Gap at charge neutrality of a Dirac cone in a rectangular superlattice with plane group p2mg

In the infinite plane, H = σ·p + U + mσz with p = −i∇ and

U = 0.3 C₁ + 0.1 C₂
m = 0.5
C₁ = cos y
C₂ = sin x sin 2y

The coordinates are the phases of the reciprocal basis vectors b₁ and b₂, the second anticlockwise of the first, and energies are in units of ħ|b₁| times the cone's velocity. Reciprocal vectors G = (h, j) have integer entries, and |G|² = h² + 0.5j². Number the bands in order as …, −1, 1, …, continuing from the bare cones. Bound Δ = min E₁(k) − max E₋₁(k).

Bounds, including those on ‖W‖ and |k| below, are rounded outwards (lower ones down, upper ones up). Percentages and bounds on Δ come from the printed numbers.

Subdivision bounds the two entries of W = U + mσz: 0.15 ≤ 0.5 + 0.3 C₁ + 0.1 C₂ ≤ 0.85 and −0.85 ≤ −0.5 + 0.3 C₁ + 0.1 C₂ ≤ −0.15. So ‖W‖ ≤ 0.85.

H has no lowest level, so a truncated matrix A gives no bound by itself. In the window |E| < 0.72, and for |k| ≤ 0.613, an omitted wave keeps a margin d = |G| − 0.613 − 0.85 − 0.72. If every d is positive, the omitted block of H − E has an inverse between ±1/d, even while W is being switched on. So by the Schur complement, with N states kept, bands −1 and 1 lie between levels N/2 and N/2 + 1 of A − R and the same levels of A + R, where R = Σ W|p⟩⟨p|W/d over the omitted states. A bound counts only if it falls inside the window. Where a coarse search puts the edges:

states | least d | E₋₁ at Γ, in A | certified | E₁ at Γ, in A | certified
22 | (√3 − 0.613) − 1.57 ≈ −0.45 | −0.4232 | no bound | 0.4232 | no bound
46 | (√5.5 − 0.613) − 1.57 ≈ 0.16 | −0.4224 | [−0.4244, −0.4200] | 0.4224 | [0.4200, 0.4244]
94 | (√11 − 0.613) − 1.57 ≈ 1.13 | −0.42224 | [−0.42225, −0.42224] | 0.42224 | [0.42224, 0.42225]

In A, E₋₁ is too low with 22 or 46 states, and E₁ is too high with 22 or 46 states. The lattice's symmetries, with the spin turned to match and time reversed for each reflection, leave 1/4 of the zone, a quadrilateral with corners Γ = (0, 0), Y = (0, 1/2), X = (1/2, 0) and S = (1/2, 1/2).

k | bare cones | E₋₁ | E₁
Γ | 0, 0 | [−0.423, −0.422] | [0.422, 0.423]
Y | −0.35, 0.35 | [−0.466, −0.465] | [0.465, 0.466]
X | −0.50, 0.50 | [−0.606, −0.605] | [0.605, 0.606]
S | −0.61, 0.61 | [−0.626, −0.624] | [0.624, 0.626]

A is affine in k. On a triangle, the top Ritz value of A + R in the centre's states up to band −1 is convex, and so greatest at a corner. Six triangles give E₋₁ ≤ −0.395:

corners | top Ritz value there
Γ, (0, 1/4), (1/4, 1/4) | −0.403, −0.432, −0.465
Γ, (1/4, 0), (1/4, 1/4) | −0.395, −0.465, −0.474
(0, 1/4), Y, (1/4, 1/4) | −0.433, −0.452, −0.464
(1/4, 0), X, (1/4, 1/4) | −0.467, −0.589, −0.474
(1/4, 1/4), Y, S | −0.481, −0.419, −0.586
(1/4, 1/4), X, S | −0.474, −0.581, −0.605

For E₁, add to A − R a large multiple of the projector on the centre's states up to band −1. By its rank, the least eigenvalue is still at most the level that bounds E₁. That is concave, and so least at a corner. Six triangles give E₁ ≥ 0.395:

corners | least eigenvalue there
Γ, (0, 1/4), (1/4, 1/4) | 0.403, 0.432, 0.465
Γ, (1/4, 0), (1/4, 1/4) | 0.395, 0.465, 0.474
(0, 1/4), Y, (1/4, 1/4) | 0.433, 0.452, 0.463
(1/4, 0), X, (1/4, 1/4) | 0.467, 0.588, 0.474
(1/4, 1/4), Y, S | 0.480, 0.418, 0.585
(1/4, 1/4), X, S | 0.474, 0.580, 0.605

Conversely, E₋₁ ≥ −0.42225 at Γ and E₁ ≤ 0.42225 there too, so Δ ≤ 0.84450. The slack is the distance to that, as a share of its size. Now bisect the worst cell repeatedly, each half keeping its parent's bound if that is better.

triangles | max E₋₁ ≤ | min E₁ ≥ | Δ ≥ | slack | time
6 + 6 | −0.395 | 0.395 | 0.790 | 6.5% | 0.2 s
24 + 24 | −0.42216 | 0.42216 | 0.84432 | 0.021% | 0.9 s

So 0.84432 ≤ Δ ≤ 0.84450. Discarding the cells whose bounds rule them out puts the maximum within 0.02 of Γ and the minimum within 0.02 of Γ, up to symmetry.